Weighted clusters for a compass-type model on the triangular lattice, K = (−1, −1)

Spins 1/2 with Pauli matrices σ = (X, Y, Z) sit on the infinite triangular lattice. Its 2D cell has one site (A), and A(1,0) is A shifted by (1,0) cells. Each cell's three bonds form two symmetry classes:
class 1, K₁ = −1: x-bond A–A(1,0) (making chains)
class 2, K₂ = −1: y-bonds A–A(0,1), A–A(1,−1) (making a connected net)
H = Σ K σᵞᵢσᵞⱼ counts each bond once. Here γ is the bond's own axis. Bound the ground-state energy per site, e.

Bounds are rounded outwards (lower ones down, upper ones up), and a tiny safety margin can shift even round values. Gaps and percentages come from the printed numbers.

Let k₁, k₂ be the means of ⟨σᵞσᵞ⟩ over each class. Then e = −k₁ − 2k₂. A site's half of its bonds splits by axis into anticommuting sums, with norms (1, 2) at A. Their squares add, so e ≥ −√(1² + 2²) ≥ −2.2361.

Any state bounds e from above. These repeat a unit along the given cell vectors, perhaps with commuting or disjoint gates on top, so that interval arithmetic can evaluate them on the infinite lattice.
optimized unit | repeated by | e ≤
one unentangled spin | (1,0) (0,1) | −2 + 10⁻⁶
one spin with 3 commuting gates exp(−iθSᶻSᶻ), one a bond, in local axes | (1,0) (0,1) | −2.0620
one 14-site cluster | (3,1) (2,−4) | −2.0450
one 14-site cluster joined by two 4-site and one 2-site gate | (3,1) (2,−4) | −2.0583

For Anderson's cluster bound, spread one cell's total couplings, −1 for k₁ and −2 for k₂, over the matching terms in a cluster, to make an operator W. Averaged over its symmetry copies, ⟨W⟩ = e in the ground state, so e ≥ λ for its lowest eigenvalue λ. The weights can be tuned, and other terms added with weights that cancel over equivalent places, since neither changes that average. These are six of 48 clusters tried with tuned weights, each the best trade-off of bound and simplicity in its size range, except V, picked as a weaker contrast:
I, a triangle with two of its nine neighbours: A, A(1,0), A(0,1), A(1,1), A(−1,1)
II, a triangle with four of its nine neighbours: A, A(1,0), A(0,1), A(1,1), A(−1,1), A(−1,0), A(2,0)
III, a triangle with four of its nine neighbours and two further sites: A, A(1,0), A(0,1), A(1,1), A(−1,1), A(−1,0), A(2,0), A(2,1), A(−2,1)
IV, a triangle with six of its nine neighbours and two further sites: A, A(1,0), A(0,1), A(1,1), A(−1,1), A(−1,0), A(2,0), A(0,−1), A(2,−1), A(2,1), A(−2,1)
V, A with its six neighbours and four further sites: A, A(1,0), A(−1,0), A(0,1), A(0,−1), A(1,−1), A(−1,1), A(1,−2), A(−1,2), A(2,0), A(−2,0)
VI, a class-1 bond with its eight neighbours and four further sites: A, A(1,0), A(0,1), A(1,−1), A(−1,0), A(2,0), A(0,−1), A(1,1), A(−1,1), A(2,−1), A(−1,−1), A(2,1), A(−2,1), A(3,−1)

The table has certified lower bounds on e, with the number of free weights in brackets. The gap is from a row's best bound to the best trial state's energy, relative to that energy's magnitude, 2.0620.
cluster | sites | bonds by class | equal weights | tuned weights | added pair terms | added four-site terms | gap | seconds
I | 5 | 3+4 | −2.1107 | −2.1076 (2) | −2.0796 (6) | −2.0771 (12) | 0.73% | 0.1
II | 7 | 5+6 | −2.0902 | −2.0744 (4) | −2.0699 (18) | −2.0698 (162) | 0.38% | 1
III | 9 | 7+8 | −2.0823 | −2.0670 (6) | −2.0654 (36) | not run | 0.16% | 2
IV | 11 | 7+12 | −2.1058 | −2.0661 (8) | −2.0642 (54) | not run | 0.11% | 12
V | 11 | 6+12 | −2.1475 | −2.0886 (4) | −2.0644 (24) | not run | 0.12% | 3
VI | 14 | 11+16 | −2.0912 | −2.0647 (6) | −2.0640 (48) | not run | 0.097% | 32
On VI, tuned weights close 91% of the gap from −2.0912 and added pair terms 2.4%.

Number the sites of III from 1 to 9. Each row's terms share its weight evenly.
for | terms | equal weight | mean in a ground state of that W | tuned weight
k₁ | 1–2 | −1/7 | 0.158 | −0.24
k₁ | 1–6, 2–7 | −2/7 | 0.164 | −0.25
k₁ | 3–4, 3–5 | −2/7 | 0.158 | −0.36
k₁ | 4–8, 5–9 | −2/7 | 0.206 | −0.15
k₂ | 1–3, 2–3 | −0.5 | 0.948 | −0.88
k₂ | 1–5, 2–4 | −0.5 | 0.946 | −1.04
k₂ | 4–7, 5–6 | −0.5 | 0.957 | −0.06
k₂ | 6–9, 7–8 | −0.5 | 0.967 | −0.02
Equal weights let k₁ be 0.158 on 1–2 but 0.206 on the equivalent 4–8. Tuning gives these two terms the weights −0.24 and −0.075, and both means become 0.144 in a mixture of the tuned W's lowest states. With these rounded weights, interval Cholesky factorization proves W ≥ −2.0670, so e ≥ −2.0670.

That optimum still tells apart operators that the lattice makes equivalent. Added terms equalize the set below, the best of up to four tried, using one of the 30 further free weights.
added terms | mean beforehand | weight
Y₅Y₈, Y₄Y₉ | 0.952 | −0.1
Y₆Y₇ | 0.977 | 0.1
The eight earlier weights are now −0.22, −0.22, −0.4, −0.16, −0.98, −0.8, −0.3, 0.08. With this rounding, W ≥ −2.0660, so e ≥ −2.0660, a gain of 0.001. The table's −2.0654 comes from a separate certificate, with all 36 free weights tuned to seven decimals.

The best lower bound is the table's entry for VI with added pair terms, whose certificate isn't printed. So −2.0640 ≤ e ≤ −2.0620. Diagonalizing 16 sites with periods (4,0) (2,−4) gives an uncertified −2.0648, which the lower bound rules out for the infinite lattice.

Retuning cluster IV, without added terms, at other values of K₂ gives these bounds, beside its uncertified means:
K₂ | e ≥ | k₁ | k₂
−1.75 | −3.5363 | 0.07 | 0.99
−1.5 | −3.0426 | 0.09 | 0.99
−1.25 | −2.5517 | 0.11 | 0.98
−0.75 | −1.5935 | 0.22 | 0.92
−0.5 | −1.1819 | 0.55 | 0.63
0 | −1.0001 | 1.00 | 0.00
Used as a trial state at another K₂, the original ground state has energy e + (2k₂)(K₂ + 1), which can't be below that row's bound. Since e ≤ −2.0620, K₂ = −0.75 gives k₂ ≥ (−1.5935 + 2.0620)/0.5 ≥ 0.937 and K₂ = −1.25 gives k₂ ≤ (−2.5517 + 2.0620)/(−0.5) ≤ 0.980.